LiB⁷⁺ at a bond length of 0.3: bounding the mean inverse distance from the nucleus of charge 3 from both sides by a moment bootstrap

An electron moves around two fixed nuclei on the z axis: A, of charge 5, at z = −0.15, and B, of charge 3, at z = 0.15. The boron nucleus is A, not B. The electron's distances are a from A and b from B. E is the ground-state energy. In atomic units, without the constant Coulomb energy between A and B,
  H = −∇²/2 + V, with V = −5/a − 3/b.
Take it as known from a trial state that E ≤ −22.5061. The trial state's other means are not bounds, however. The task is to bound the mean inverse distance from the nucleus of charge 3 in the exact state, without a basis set.

Use the prolate spheroidal coordinates λ = 10(a + b)/3 and μ = 10(a − b)/3, and let p = λ² − μ², so that λ ≥ 1, −1 ≤ μ ≤ 1 and V = 40μ/(3p) − 160λ/(3p). The lowest state is unique and has no nodes, so it is a function of λ and μ. With Δ = ∇²,
  |∇λ|² = 400(λ² − 1)/(9p), |∇μ|² = 400(1 − μ²)/(9p), ∇λ·∇μ = 0, Δλ = 800λ/(9p), Δμ = −800μ/(9p).
The quantity to bound is the mean of O = 20λ/(3p) + 20μ/(3p). In the trial state, which comes from a large variational calculation, this mean is about 3.85 (computed).

Let ψ be the lowest state, ⟨X⟩ the mean of X with weight |ψ|², and g = ∇ ln ψ. For any function f, ⟨f(H − E)⟩ = 0, which after integrating by parts reads
  ⟨f|g|²/2 + f(V − E) − Δf/4⟩ = 0.
For any vector field Y, integrating by parts gives
  ⟨Y·g + div Y/2⟩ = 0,
where div(h∇v) = ∇h·∇v + hΔv. Here Y and ∇f must stay bounded near the charges, have no jumps, and grow at most like a power, so that no boundary term is left. The bootstrap keeps a few of these identities, forgets that they come from a wave function, and allows any probability distribution of the configuration and of g that satisfies them. The bound is the most extreme mean of any allowed distribution. An identity that this distribution already satisfies can't improve it alone. One that it violates may not either, if other distributions tie with it. To prove a bound, add the identities with multipliers, so that f and Y become sums. Completing the square in g gives
  ⟨f(V − E) − Δf/4 + div Y/2 − |Y|²/(2f)⟩ ≤ 0, provided that f ≥ 0.
As f ≥ 0, this stays true with E raised to −22.5061. Call the function in these brackets U. Then if O + U ≥ C everywhere, ⟨O⟩ ≥ C, and if O − U ≤ C everywhere, ⟨O⟩ ≤ C. “Proved” means that this was verified rigorously for all configurations by Bernstein subdivision. Proved bounds are rounded outwards. Limits are for ε → 0⁺, and a vanishing probability can still add to a mean that is large there. The distributions are rounded, so they meet even the kept identities only to within about 3% of their terms.

Each round scans a list of 26 simple identities for single additions, taking each f with its matching Y. It also looks for groups, by adding all the identities up to some degree and, if they gain, dropping the least useful in turn. It sets aside additions that gain too little, are numerically doubtful, or would bring more than 6 new identities or 14 in all. Of the rest it keeps the one with the largest estimate of ln(old gap/new gap)/(n + 1), even if another has a better bound. Here n is the number of identities added, and the gap is to the trial state's mean of O. Any other additions shown are picked afterwards, and only if their bounds are worse and don't nearly tie. The tests on the distributions also come afterwards, and play no part in the choice.

First the lower bound. Start with (1) and (2):
  (1) f = 1: ⟨|g|²⟩/2 + 40⟨μ/p⟩/3 − 160⟨λ/p⟩/3 − E = 0.
  (2) Y = ∇λ: ⟨∇λ·g⟩ + 400⟨λ/p⟩/9 = 0.
These alone give nothing beyond the range of O itself (computed).

Round 1. Some of the candidate identities:
  (3) f = λ: ⟨λ|g|²⟩/2 − 200⟨λ/p⟩/9 − 160⟨λ²/p⟩/3 + 40⟨λμ/p⟩/3 − E⟨λ⟩ = 0.
  (4) Y = λ∇λ: ⟨λ∇λ·g⟩ + 200⟨λ²/p⟩/3 − 200⟨1/p⟩/9 = 0.
  (5) f = μ: ⟨μ|g|²⟩/2 + 200⟨μ/p⟩/9 − 160⟨λμ/p⟩/3 + 40⟨μ²/p⟩/3 − E⟨μ⟩ = 0.
  (6) Y = μ∇λ: ⟨μ∇λ·g⟩ + 400⟨λμ/p⟩/9 = 0.
  (7) Y = ∇μ: ⟨∇μ·g⟩ − 400⟨μ/p⟩/9 = 0.
Adding identities to those kept so far would give (computed):
  (3) and (4): ⟨O⟩ ≥ 1.8
  (5) and (6): no gain (meaning under about 1% of what is left to gain)
  (7): ⟨O⟩ ≥ 3.3
Keep (7). With f = 0.333 and Y = 0.25∇λ + 0.25∇μ, ⟨O⟩ ≥ 3.32 is proved.
The allowed distribution with the smallest ⟨O⟩ is about this one (computed), which no wave function has:
  probability 0.83 at λ = 3, μ = −1 (on the axis, 0.30 from A), with g = −0.751∇λ − 0.751∇μ
  probability 0.17 at λ = 1, μ = −0.5 (between A and B, 0.075 from A), with g = −0.751∇λ − 0.751∇μ
  probability 0.18ε at λ = 1 + ε, μ = 1 (at B), with g = −0.751∇λ − 0.751∇μ

Round 2. Some of the candidate identities, tested on this distribution with E = −22.5061:
  (5) as above.
    Here the left side is −11.5 − 2.8 + 17.8 + 3.3 − 20.6 ≈ −13.8.
  (6) as above.
    Here the left side is 27.7 − 14.9 ≈ 12.8.
  (8) Y = μ∇μ: ⟨μ∇μ·g⟩ + 200⟨1/p⟩/9 − 200⟨μ²/p⟩/3 = 0.
    Here the left side is 2.8 + 9.3 − 16.7 ≈ −4.6.
  (3) as above.
    Here the left side is 33.3 − 14.0 − 66.7 − 4.5 + 59.9 ≈ 8.0.
  (9) Y = λ∇μ: ⟨λ∇μ·g⟩ − 400⟨λμ/p⟩/9 = 0.
    Here the left side is −5.7 + 14.9 ≈ 9.2.
  (4) as above.
    Here the left side is −83.1 + 83.4 − 9.3 ≈ −9.0.
Adding identities to those kept so far would give (computed):
  (6): no gain
  (9): no gain
  (3), (4), (5), (6), (8) and (9): ⟨O⟩ ≥ 3.69
  (5) and (6): no gain
Keep (3), (4), (5), (6), (8) and (9). Leaving one of them out would give, for example (computed):
  (3), (5), (6), (8) and (9) alone: ⟨O⟩ ≥ 3.47
  (3), (4), (5), (6) and (8) alone: ⟨O⟩ ≥ 3.55
With f = 0.5 + 0.1292λ − 0.143μ and Y = (0.443 + 0.13λ − 0.16μ)∇λ + (0.13 + 0.12λ − 0.17μ)∇μ, ⟨O⟩ ≥ 3.687 is proved.
The allowed distribution with the smallest ⟨O⟩ is about this one (computed), which no wave function has:
  probability 0.5 at λ = 1.85, μ = 0.38 (0.22 from B), with g = −0.909∇λ − 0.42∇μ
  probability 0.28 at λ = 2.2, μ = −1 (on the axis, 0.18 from A), with g = −0.959∇λ − 0.608∇μ
  probability 0.22 at λ = 1.18, μ = −0.54 (0.096 from A), with g = −0.936∇λ − 0.498∇μ
  probability 0.21ε at λ = 1/ε + 1, μ = 0 (far away, in the midplane), with g = −1.01∇λ − 0.929∇μ

Round 3. Some of the candidate identities, tested on this distribution with E = −22.5061:
  (10) Y = λμ∇λ: ⟨λμ∇λ·g⟩ + 200⟨λ²μ/p⟩/3 − 200⟨μ/p⟩/9 = 0.
    Here the left side is 17.8 − 20.3 + 2.7 ≈ 0.2.
  (11) Y = μ²∇λ: ⟨μ²∇λ·g⟩ + 400⟨λμ²/p⟩/9 = 0.
    Here the left side is −15.0 + 12.0 ≈ −3.0.
  (12) Y = λ²∇μ: ⟨λ²∇μ·g⟩ − 400⟨λ²μ/p⟩/9 = 0.
    Here the left side is −12.7 + 13.5 ≈ 0.8.
Adding identities to those kept so far would give (computed):
  (10): no gain
  (11): ⟨O⟩ ≥ 3.735
  (12): ⟨O⟩ ≥ 3.701
Keep (11). With f = 0.4421 + 0.159λ − 0.133μ and Y = (0.407 + 0.16λ − 0.15μ − 0.02μ²)∇λ + (0.15 + 0.11λ − 0.16μ)∇μ, ⟨O⟩ ≥ 3.731 is proved.
The allowed distribution with the smallest ⟨O⟩ is about this one (computed), which no wave function has:
  probability 0.435 at λ = 1.67, μ = 0.36 (0.20 from B), with g = −0.936∇λ − 0.418∇μ
  probability 0.41 at λ = 1.64, μ = −0.81 (0.12 from A), with g = −0.96∇λ − 0.567∇μ
  probability 0.092 at λ = 5.92, μ = −0.35 (0.84 from A), with g = −0.982∇λ − 0.599∇μ
  probability 0.063 at λ = 1, μ = −0.33 (between A and B, 0.10 from A), with g = −0.952∇λ − 0.485∇μ
  probability 0.0053ε at λ = 1/ε + 1, μ = 0 (far away, in the midplane), with g = −1.01∇λ − 0.692∇μ

Round 4. Some of the candidate identities, tested on this distribution with E = −22.5061:
  (13) Y = λμ²∇λ: ⟨λμ²∇λ·g⟩ + 200⟨λ²μ²/p⟩/3 − 200⟨μ²/p⟩/9 = 0.
    Here the left side is −21.1 + 28.9 − 3.6 ≈ 4.2.
  (12) as above.
    Here the left side is −15.6 + 14.7 ≈ −0.9.
  (14) Y = μ²∇μ: ⟨μ²∇μ·g⟩ + 400⟨μ/p⟩/9 − 800⟨μ³/p⟩/9 = 0.
    Here the left side is −1.64 − 5.72 + 9.08 ≈ 1.72.
Adding identities to those kept so far would give (computed):
  (13): no gain
  (12): ⟨O⟩ ≥ 3.736
  (14): ⟨O⟩ ≥ 3.764
Keep (14). With f = 0.3589 + 0.1294λ − 0.2203μ and Y = (0.3166 + 0.13λ − 0.23μ − 0.014μ²)∇λ + (0.0806 + 0.1λ − 0.15μ + 0.03μ²)∇μ, ⟨O⟩ ≥ 3.76 is proved.

Now the upper bound. Start with (1) and (2).
With f = 0.5 and Y = 0.75∇λ, ⟨O⟩ ≤ 13.8 is proved.
The allowed distribution with the largest ⟨O⟩ is about this one (computed), which no wave function has:
  probability 1 at λ = 3, μ = 1 (on the axis, 0.30 from B), with g = −1.5∇λ
  probability 1.6ε at λ = 1 + ε, μ = 1 (at B), with g = −1.5∇λ
  probability 0.69ε at λ = 1, μ = ε − 1 (at A), with g = −1.5∇λ

Round 1. Some of the candidate identities, tested on this distribution with E = −22.5061:
  (8) as above.
    Here the left side is 0 + 28.2 − 84.7 ≈ −56.5.
  (5) as above.
    Here the left side is 50.0 + 12.9 − 44.3 + 16.9 + 22.5 ≈ 58.0.
  (6) as above.
    Here the left side is −66.7 + 36.9 ≈ −29.8.
Adding identities to those kept so far would give (computed):
  (8): ⟨O⟩ ≤ 4.8
  (5) and (6): ⟨O⟩ ≤ 10.4
Keep (8). With f = 0.5 and Y = 0.54∇λ − 0.25μ∇μ, ⟨O⟩ ≤ 4.84 is proved.
The allowed distribution with the largest ⟨O⟩ is about this one (computed), which no wave function has:
  probability 0.58 at λ = 1.57, μ = −0.65 (0.14 from A), with g = −1.08∇λ − 0.325∇μ
  probability 0.42 at λ = 1.56, μ = 0.64 (0.14 from B), with g = −1.08∇λ + 0.32∇μ

Round 2. Some of the candidate identities, tested on this distribution with E = −22.5061:
  (7) as above.
    Here the left side is −0.63 + 2.30 ≈ 1.67.
  (5) as above.
    Here the left side is −2.15 − 1.15 + 4.41 + 2.73 − 2.44 ≈ 1.40.
  (6) as above.
    Here the left side is 3.84 − 3.67 ≈ 0.17.
  (14) as above.
    Here the left side is −0.29 − 2.30 + 2.10 ≈ −0.49.
  (3) as above.
    Here the left side is 30.0 − 17.1 − 64.3 − 1.1 + 35.2 ≈ −17.3.
  (4) as above.
    Here the left side is −53.6 + 80.3 − 10.9 ≈ 15.8.
  (15) Y = λμ∇μ: ⟨λμ∇μ·g⟩ + 200⟨λ/p⟩/9 − 200⟨λμ²/p⟩/3 = 0.
    Here the left side is 4.2 + 17.1 − 21.4 ≈ −0.1.
  (9) as above.
    Here the left side is −1.00 + 3.67 ≈ 2.67.
Adding identities to those kept so far would give (computed):
  (5), (6), (7) and (14): ⟨O⟩ ≤ 4.44
  (3) and (4): no gain
  (15): no gain
  (7): ⟨O⟩ ≤ 4.80
  (9): ⟨O⟩ ≤ 4.80
Keep (5), (6), (7) and (14). Leaving one of them out would give, for example (computed):
  (5), (6) and (7) alone: ⟨O⟩ ≤ 4.77
  (5), (7) and (14) alone: ⟨O⟩ ≤ 4.76
With f = 0.513 + 0.25μ and Y = (0.55 + 0.24μ)∇λ + (0.14 − 0.186μ − 0.1μ²)∇μ, ⟨O⟩ ≤ 4.47 is proved.

Round 3. Some of the candidate identities:
  (16) f = λ²: ⟨λ²|g|²⟩/2 + 200⟨1/p⟩/9 − 200⟨λ²/p⟩/3 − 160⟨λ³/p⟩/3 + 40⟨λ²μ/p⟩/3 − E⟨λ²⟩ = 0.
  (17) Y = λ²∇λ: ⟨λ²∇λ·g⟩ + 800⟨λ³/p⟩/9 − 400⟨λ/p⟩/9 = 0.
  (18) f = μ²: ⟨μ²|g|²⟩/2 − 200⟨1/p⟩/9 + 200⟨μ²/p⟩/3 − 160⟨λμ²/p⟩/3 + 40⟨μ³/p⟩/3 − E⟨μ²⟩ = 0.
Adding identities to those kept so far would give (computed):
  (16) and (17): no gain
  (11) and (18): ⟨O⟩ ≤ 4.39
  (3) and (4): no gain
  (3) and (16): ⟨O⟩ ≤ 4.10
  (9): ⟨O⟩ ≤ 4.43
Keep (3) and (16). Leaving one of them out would give, for example (computed):
  (3) alone: no gain
  (16) alone: no gain
With f = 1.165 − 0.076λ + 0.26μ + 0.01λ² and Y = (1.042 + 0.24μ)∇λ + (0.34 − 0.35μ − 0.13μ²)∇μ, ⟨O⟩ ≤ 4.12 is proved.
The allowed distribution with the largest ⟨O⟩ is about this one (computed), which no wave function has:
  probability 0.4 at λ = 1.62, μ = 0.56 (0.16 from B), with g = −0.969∇λ − 0.085∇μ
  probability 0.31 at λ = 1.32, μ = −0.59 (0.11 from A), with g = −0.97∇λ − 0.54∇μ
  probability 0.29 at λ = 3.17, μ = −0.64 (0.38 from A), with g = −1.04∇λ − 0.595∇μ
  probability 0.087ε at λ = 1, μ = ε − 1 (at A), with g = −0.956∇λ − 0.667∇μ

Round 4. Some of the candidate identities, tested on this distribution with E = −22.5061:
  (4) as above.
    Here the left side is −68.9 + 79.2 − 10.4 ≈ −0.1.
  (12) as above.
    Here the left side is −12.0 + 9.4 ≈ −2.6.
  (9) as above.
    Here the left side is −6.81 + 5.36 ≈ −1.45.
  (19) f = λμ: ⟨λμ|g|²⟩/2 + 40⟨λμ²/p⟩/3 − 160⟨λ²μ/p⟩/3 − E⟨λμ⟩ = 0.
    Here the left side is −11.6 + 3.6 + 11.3 − 10.5 ≈ −7.2.
  (10) as above.
    Here the left side is 20.1 − 14.1 + 2.2 ≈ 8.2.
Adding identities to those kept so far would give (computed):
  (4): no gain
  (12): ⟨O⟩ ≤ 4.095
  (9): ⟨O⟩ ≤ 4.059
  (4) and (9): ⟨O⟩ ≤ 4.008
  (10) and (19): ⟨O⟩ ≤ 4.045
Keep (4) and (9). With f = 0.9692 − 0.144λ + 0.305μ + 0.01λ² and Y = (0.839 − 0.07λ + 0.3μ)∇λ + (0.4 − 0.09λ − 0.238μ − 0.13μ²)∇μ, ⟨O⟩ ≤ 4.014 is proved.

Together, 3.76 ≤ ⟨O⟩ ≤ 4.014.